Twelve strictly correlated electrons in an exponential cloud

In continuous three-dimensional space, twelve electrons have a density ρ ∝ exp(−2r). Pairs at distance d repel with w = 1/d. V is the least mean repulsion of any plan, a joint distribution of the 12 positions with density ρ.

Bounds on V are rounded outwards (lower ones down, upper ones up), and percentages come from the printed numbers unless stated otherwise.

A first bound uses only ∫r²ρ = 12·3 = 36. As Σ_{i<j} d² = 12Σ|r_i|² − |Σr_i|², the mean d² of the 66 pairs is at most (2/11)·36 ≈ 6.55, and since w is falling and convex in d², V is at least 66 times w at that d²: V ≥ 25.7.

Upper bounds. The mean number N(r) within r is 1, 2, … at r = 0.508, 0.700, 0.864, 1.02, 1.17, 1.34, 1.51, 1.72, 1.96, 2.28, 2.79. Cut ρ into 2400 thin shells of equal weight, deal them into 200 equally likely configurations, optimize each one's angles and rotate it at random. Placing electrons at N(r) = t, 1 + t, 2 + t, … for 0 < t < 1 gives V ≤ 34.167, the zigzag t, 2 − t, 2 + t, 4 − t, 4 + t, … gives 34.076, and annealing the deal gives 34.061 (10 s).

Lower bounds. Suppose w ≥ g = u(r) + u(r′) + Σ_{l≤L} K_l(r, r′) P_l(cos θ) at all radii and mutual angles θ, where each kernel K_l is positive semidefinite. Summed over all pairs and self-pairs, its term is a sum of squared multipole moments, which average at least those of ρ (zero for l > 0). So V ≥ 11∫ρu + ½∬ρρK₀ − ½Σ∫ρK_l(r, r). A semidefinite program finds g in 20 radial splines, and interval arithmetic checks it everywhere, lowering it slightly where needed. Gaps to the best plan are relative to its repulsion:
L | unknowns | V ≥ | gap | time | g at r = r′ = 1.3
0 | 210 | 25.844 | 24% | 5 s | 0.385
1 | 420 | 32.710 | 4.0% | 9 s | 0.540 + 0.219 cos θ
2 | 630 | 33.760 | 0.88% | 10 s | 0.588 + 0.294 cos θ + 0.091 P₂
3 | 840 | 34.023 | 0.11% | 13 s | 0.616 + 0.347 cos θ + 0.149 P₂ + 0.043 P₃
4 | 1050 | no gain | 0.11% | 15 s | 0.616 + 0.347 cos θ + 0.149 P₂ + 0.043 P₃
Terms of g under 0.0005 in size are left out.

So 34.023 ≤ V ≤ 34.061. What follows is uncertified. In the best plan, multipole fluctuations account for 3% of the unrounded gap (l = 1), 7% (l = 2) and 2% (l = 3). The rest is any other l, w − g on the plan's pairs, and discretization.

The bound's derivative approximates the Kantorovich potential v = δV/δρ; a trap −v would balance the repulsion. The last three columns are averages over the best plan, for an electron at r and for the count within r:
r | N(r) | ρ | v − v(3.9) | r² × outward force | distance to nearest neighbour | count's variance
0.26 | 0.19 | 2.3 | 6.34 | 0.11 | 0.92 | 0.15
0.41 | 0.60 | 1.7 | 6.05 | 0.38 | 0.92 | 0.24
0.67 | 1.83 | 1.0 | 5.38 | 1.27 | 0.95 | 0.46
0.86 | 2.98 | 0.68 | 4.82 | 2.16 | 1.0 | 0.72
1 | 3.88 | 0.52 | 4.42 | 2.88 | 1.0 | 0.38
1.2 | 5.16 | 0.35 | 3.86 | 3.90 | 1.1 | 0.68
1.4 | 6.37 | 0.23 | 3.34 | 4.85 | 1.2 | 0.77
1.7 | 7.92 | 0.13 | 2.65 | 6.09 | 1.5 | 0.54
2 | 9.14 | 0.070 | 2.07 | 7.09 | 1.6 | 0.66
2.4 | 10.29 | 0.031 | 1.44 | 8.10 | 1.8 | 0.34
3.1 | 11.36 | 0.0078 | 0.631 | 9.24 | 2.4 | 0.23
3.9 | 11.81 | 0.0016 | 0 | 9.96 | 3.1 | 0.16

How closely the rounded series for g follow w at r = r′ = 1.3:
θ | w | L = 1 | L = 2 | L = 4
15° | 2.947 | 0.752 | 0.954 | 1.120
30° | 1.486 | 0.730 | 0.899 | 1.024
45° | 1.005 | 0.695 | 0.819 | 0.891
60° | 0.769 | 0.650 | 0.724 | 0.752
75° | 0.632 | 0.597 | 0.628 | 0.631
90° | 0.544 | 0.540 | 0.543 | 0.542
105° | 0.485 | 0.483 | 0.476 | 0.481
120° | 0.444 | 0.431 | 0.430 | 0.443
150° | 0.398 | 0.350 | 0.390 | 0.395
180° | 0.385 | 0.321 | 0.385 | 0.375

Each program's dual is a relaxed pair distribution. In any plan 12 + 2⟨Σ_{i<j} P_l(cos θ)⟩ is a mean square, but these distributions need to keep it nonnegative only for l ≤ L:
l | L = 1 | L = 2 | L = 4 | plan
1 | 0.1 | 0.1 | 0.2 | 0.2
2 | −48 | 1.6 | 0.9 | 1.4
3 | 26 | −38 | 4 | 4
4 | 53 | 58 | 8 | 10
5 | −5 | −1.1 | 28 | 26
6 | −14 | 36 | 11 | 14

Some of the plan's configurations, as radii and angles from the outermost, with their repulsion before rounding:
3.3 at 0°, 2.9 at 162°, 1.9 at 100°, 1.8 at 85°, 1.8 at 85°, 1.2 at 56°, 1.2 at 56°, 1.1 at 132°, 1.1 at 132°, 0.82 at 36°, 0.76 at 123°, 0.21 at 91°: repulsion 34.1
3.1 at 0°, 2.6 at 130°, 2.2 at 113°, 2.0 at 134°, 1.4 at 72°, 1.3 at 61°, 1.3 at 65°, 1.1 at 50°, 0.89 at 112°, 0.83 at 134°, 0.67 at 128°, 0.31 at 25°: repulsion 34.1
3.3 at 0°, 2.5 at 129°, 2.0 at 106°, 2.0 at 142°, 1.6 at 80°, 1.4 at 68°, 1.4 at 61°, 1.1 at 40°, 0.86 at 137°, 0.78 at 104°, 0.62 at 125°, 0.38 at 41°: repulsion 34.1
4.7 at 0°, 2.1 at 134°, 2.0 at 132°, 1.6 at 72°, 1.5 at 71°, 1.5 at 71°, 1.5 at 70°, 0.98 at 134°, 0.96 at 132°, 0.94 at 2°, 0.45 at 91°, 0.44 at 90°: repulsion 33.8
2.8 at 0°, 2.6 at 167°, 2.0 at 95°, 2.0 at 94°, 1.8 at 87°, 1.7 at 85°, 1.1 at 52°, 1.0 at 141°, 0.86 at 33°, 0.83 at 133°, 0.51 at 90°, 0.49 at 89°: repulsion 34.1